Is there a gap in a chain of 3 species with biased exchange?

Each site of an infinite chain has the states |0⟩, |1⟩, |2⟩, and H = Σhᵢ, where hᵢ acts on 2 consecutive sites as P₁ + P₂ + P₃, with orthogonal projectors on
P₁: 2|01⟩ − 3|10⟩
P₂: 3|02⟩ − |20⟩
P₃: |12⟩ − 3|21⟩
Bound Δ, the infimum of the positive spectrum over all finite defects and domain walls between zero-energy states.

All bounds are rounded outwards (lower ones down, upper ones up).

The moves conserve the counts N(1) and N(2). Up to period 3, the repeating patterns on which no term acts are 0, 1 and 2.

Upper bounds. H maps a finite defect in such patterns only to other shapes and positions of it, and any positive level among these is at least Δ (z is the Bloch phase per step, tried at ±1). A search of hundreds of defects for low levels gave these examples:
- …000 2 000… only hops, in steps of 1. On it 10H = 10 − 3z − 3z⁻¹. At z = 1 this is 2/5.
- …000 1 000… only hops, in steps of 1. On it 13H = 13 − 6z − 6z⁻¹. At z = 1 this is 1/13.
- …111 011102 000… reaches more than 1000 shapes. Keeping 3, 10, 40, 200, 1000 of them, always adding the narrowest neighbour (widths up to 6, 6, 6, 7, 9), and minimizing ⟨H²⟩/⟨H⟩, which ignores zero modes, gives Δ ≤ 2.29, 0.149, 0.0704, 0.0598, 0.0574.

On 3 sites, h₁+h₂ splits the strings on which it acts into connected classes:
001 010 100 (and 1 more with this spectrum): [[4,−6,0], [−6,13,−6], [0,−6,9]]/13, eigenvalues 0, 7/13, 19/13
002 020 200 (and 3 more with this spectrum): [[9,−3,0], [−3,10,−3], [0,−3,1]]/10, eigenvalues 0, 7/10, 13/10
012 021 102 120 201 210: [[53,−39,−60,0,0,0], [−39,234,0,0,−39,0], [−60,0,207,−39,0,0], [0,0,−39,26,0,−39], [0,−39,0,0,53,−60], [0,0,0,−39,−60,207]]/130, characteristic polynomial x(x − 2)(1300x² − 2600x + 567)², eigenvalues 0, 0.249 (×2), 1.75 (×2), 2

Lower bounds. Let εₘ be the least nonzero level of m consecutive terms with open ends. Terms more than 1 apart commute, so their products are ≥ 0, and ‖h‖ ≤ 1. Squaring the block and adding its translates, as Knabe did, then gives Δ ≥ (mεₘ − 1)/(m − 1), which no length below makes positive. A semidefinite program also looks for a γ for which H² − γH splits into positive m-term pieces and positive distant products, so Δ ≥ γ.
m | largest matrix | εₘ ≥ | in the class of | unknowns in the program | γ | seconds
2 | 6 | 0.2491 | 012 | 3 | fails (≈ −0.50) | 0.02
3 | 12 | 0.1002 | 0012 | 33 | fails (≈ −0.13) | 0.04
4 | 30 | 0.0554 | 00012 | 279 | fails (≈ −0.074) | 0.1
5 | 90 | 0.0243 | 000122 | 2205 | fails (≈ −0.039) | 4
6 | 210 | 0.0117 | 0000122 | – | not run | 0.2

So Δ ≤ 0.0574, and none of these lower bounds is positive.